Grand potential of free fermions on the hyperkagome lattice at T = 1/4

The infinite hyperkagome lattice has sites A to F in each cell (r₁,r₂,r₃). The bonds are A–B(1,0,0), A–C, A–D, A–F(0,0,−1), B–C, B–E, B–F(−1,0,−1), C–D, C–E, D–E(0,−1,0), D–F, E–F(0,1,0) and their translates, where a bare letter means cell 0. Spinless fermions hop with the one-particle matrix h, whose elements are −1 on every bond, with site energies 1 on A and −1 on B, C, D, E, F measured from the chemical potential. With Boltzmann's constant 1, bound W = −1/3 − T ln 2 − Ω, where Ω is the grand potential per site.

Bounds are rounded outwards (lower ones down, upper ones up), and the gaps between them come from the printed numbers.

Over h's eigenvalues ε, Ω = ⟨ε⟩/2 − T⟨ln 2cosh(ε/2T)⟩. So W is the mean of g(x) = (1/4) ln cosh(2√x) over the spectrum of x = h². As a sum of T ln(1 + x/ν²) over Matsubara frequencies ν, g has derivatives of alternating sign. The largest absolute row sum of h is 5, so x ≤ 25.

Summing the squares in a row of hᵏ gives the diagonal of h²ᵏ.
At A, h²: 5×1² = 5; h⁴: 5² + 12×1² = 37; h⁶: 4×9² + 8×3² + 17×1² = 413; h⁸: 37² + 4×23² + 8×17² + 12×5² + 4×3² + 32×1² = 6165.
At B, C, D and F, h²: 5×1² = 5; h⁴: 5² + 3×3² + 9×1² = 61; h⁶: 15² + 2×13² + 11² + 9² + 5×5² + 3×3² + 16×1² = 933; h⁸: 61² + 51² + 49² + 45² + 2×25² + 4×23² + 3×17² + 7×7² + 9×5² + 32×1² = 15581.
At E, h²: 5×1² = 5; h⁴: 5² + 4×3² + 8×1² = 69; h⁶: 17² + 4×13² + 4×5² + 4×3² + 16×1² = 1117; h⁸: 69² + 4×51² + 4×23² + 4×17² + 8×7² + 8×5² + 32×1² = 19061.

For k = 0, 1, …, the moments mₖ = ⟨xᵏ⟩ begin 1, 5, 175/3, 877, 43775/3, 765595/3, 13799359/3, 254204315/3. The means of (25 − x)xᵏ begin 20, 200/3, 1744/3, 22000/3, 328780/3, 1780172.

A Gauss, Radau or Lobatto rule replaces the spectrum by a few weighted nodes with the same moments up to order K, fixing none, one or both ends of x's range as nodes. The others are the roots of a polynomial that is orthogonal under the weight which vanishes at those ends. The rule integrates a Hermite interpolant of g, whose remainder has one sign, so rules with a node at 0 give lower bounds and the others upper bounds.
K = 1: Lobatto gives (4/5) g(0) + (1/5) g(25), so W ≥ 0.465.
   Gauss gives g(5), so W ≤ 0.945.
K = 2: Radau gives (4/7) g(0) + (3/7) g(35/3), so W ≥ 0.657.
   Radau gives (12/13) g(10/3) + (1/13) g(25) ≈ 0.683 + 0.179, so W ≤ 0.862.
K = 3: Lobatto gives (808/1635) g(0) + 0.4696 g(218/25) + (221/6105) g(25) ≈ 0 + 0.612 + 0.084, so W ≥ 0.696.
   Gauss, from the roots of 75x² − 1317x + 2210, gives 0.7739 g(1.879) + 0.22612 g(15.681) ≈ 0.397 + 0.409, so W ≤ 0.806.
K = 4: Radau, from the roots of 1105x² − 24525x + 92308, gives 0.36986 g(0) + 0.47338 g(4.803) + 0.15676 g(17.39) ≈ 0 + 0.4367 + 0.2997, so W ≥ 0.736.
   Radau, from the roots of 1010x² − 15175x + 21226, gives 0.7262 g(1.561) + 0.2582 g(13.46) + 0.01563 g(25) ≈ 0.3290 + 0.4289 + 0.0364, so W ≤ 0.795.
K = 5: Lobatto, from the roots of 42452x² − 855875x + 2793510, gives 0.3364 g(0) + 0.4778 g(4.096) + 0.1794 g(16.06) + 0.006416 g(25) ≈ 0 + 0.401 + 0.328 + 0.015, so W ≥ 0.744.
   Gauss, from the roots of 51212x³ − 1395615x² + 8825885x − 7631474, gives 0.6073 g(1.024) + 0.2713 g(7.966) + 0.1214 g(18.26) ≈ 0.205 + 0.336 + 0.238, so W ≤ 0.779.

Gaps are relative to the last row's midpoint, W ≈ 0.766, and some odd K are skipped.
K | W ≥ | W ≤ | gap/W
6 | 0.752 | 0.775 | 3.0%
7 | 0.756 | 0.771 | 2.0%
8 | 0.7613 | 0.7694 | 1.1%
10 | 0.7644 | 0.7677 | 0.43%
12 | 0.7654 | 0.7670 | 0.21%
14 | 0.76572 | 0.76636 | 0.084%
These rules and 14 exact moments took 1 s. The high-temperature series begins 5/2 − 175/9 + 14032/45 − 1190680/189 ≈ −6005, with growing terms. At K = 8, knowing only x ≤ 50 gives W ≤ 0.7700, and having no ceiling W ≤ 0.7704, which multiply the gap by 1.1 and 1.1.

Now reverse the hopping's sign on the E–F(0,1,0) bonds.
At A, h²: 5×1² = 5; h⁴: 5² + 12×1² = 37; h⁶: 4×9² + 4×3² + 21×1² = 381.
At B and C, h²: 5×1² = 5; h⁴: 5² + 3×3² + 9×1² = 61; h⁶: 15² + 2×13² + 11² + 9² + 5² + 7×3² + 16×1² = 869.
At D and F, h²: 5×1² = 5; h⁴: 5² + 3² + 11×1² = 45; h⁶: 2×11² + 9² + 2×7² + 2×5² + 5×3² + 17×1² = 533.
At E, h²: 5×1² = 5; h⁴: 5² + 2×3² + 10×1² = 53; h⁶: 3×13² + 2×7² + 2×5² + 4×3² + 18×1² = 709.
The moments become 1, 5, 151/3, 649, 28079/3, 142345, …, first differing at m₂. With the same K for both models, it takes K = 5 to prove that this lowers Ω, by W ≥ 0.7795 against the old bound to more digits, W ≤ 0.7789.